Inner projections for two particles in a two-dimensional trap, with Lorentzian repulsion

Two particles in ℝ² have H = ½(p₁² + p₂² + r₁² + r₂²) + V in oscillator units, with V = 3/(4 + r²) at distance r. E is the lowest level with relative angular momentum 3 (as for polarized fermions) and an unexcited centre of mass.

Bounds are rounded outwards (lower ones down, upper ones up). Gaps come from the printed numbers.

Write the state as f(r) times the free r³ exp(−r²/4). On f, H = 5 + K + V, and means ⟨…⟩ have the weight r⁷ exp(−r²/2). Here Krᵏ = k rᵏ − k(k + 6) rᵏ⁻², so Kr² = −16 + 2r² and Kr³ = −27r + 3r³. Its levels are 0, 2, 4, … ⟨Krᵏ⟩ = 0 and ⟨r⟩ = μ = (35/16)√(π/2) ≈ 2.741625 give ⟨r²⟩ = 8, ⟨r³⟩ = 9μ, ⟨r⁴⟩ = 80, ⟨r⁵⟩ = 99μ, ⟨r⁶⟩ = 960, ⟨r⁷⟩ = 1287μ and ⟨r⁸⟩ = 13440.

Schwarz's inequality gives V ≥ |g⟩⟨g|/⟨g²/V⟩ for any g. Choosing g = (K − ε)f makes this weaker repulsion solvable: it lifts as many of K's levels above ε as the quadratic form G = ⟨fg⟩ + ⟨g²/V⟩ has negative directions. Try f = 1, with Kf = 0 and 1/V = (4 + r²)/3:
⟨(4 + r²)f²⟩ = ⟨4 + r²⟩ = 4 + 8 = 12.
So G = 4ε² − ε, negative from 0 to 0.250. Hence E − 5 ≥ 0.250.

At ε = 0.273, one level must be lifted:
f = 1 + 0.023r² − 0.0025r³
g = −0.641 + 0.0675r + 0.039721r² − 0.0068175r³
⟨fg⟩ ≈ ⟨−0.641 + 0.0675r + 0.024978r² − 0.0036625r³ + 0.00074483r⁴ − 0.00025611r⁵ + 0.000017044r⁶⟩ ≈ −0.34005
⟨g²/V⟩ ≈ ⟨0.54784 − 0.11538r + 0.075139r² − 0.010042r³ − 0.014579r⁴ + 0.0039787r⁵ + 0.0002811r⁶ − 0.00018053r⁷ + 0.000015493r⁸⟩ ≈ 0.33951.
G ≈ −0.00054 < 0, so E − 5 ≥ 0.273. Bazley's projection on 1, 2, 4, 8 and 16 of K's eigenfunctions gives 0.250, 0.2703, 0.27353, 0.2736992 and 0.273701289.

Building f from the first n of 1, r², r³, …, with Rayleigh–Ritz in the same, encloses E − 5. Gaps are relative to V's shift of this level, about 0.274.
n | lower | upper | gap | time
2 | 0.2703 | 0.2740 | 1.4% | 8 ms
3 | 0.27342 | 0.27372 | 0.11% | 40 ms
4 | 0.273690 | 0.273702 | 0.0044% | 10 ms
6 | 0.27370089 | 0.27370131 | 0.00015% | 20 ms
8 | 0.273701273 | 0.273701294 | 7.7×10⁻⁶% | 30 ms
So, with Bazley's lower bound, 5.273701289 ≤ E ≤ 5.273701294.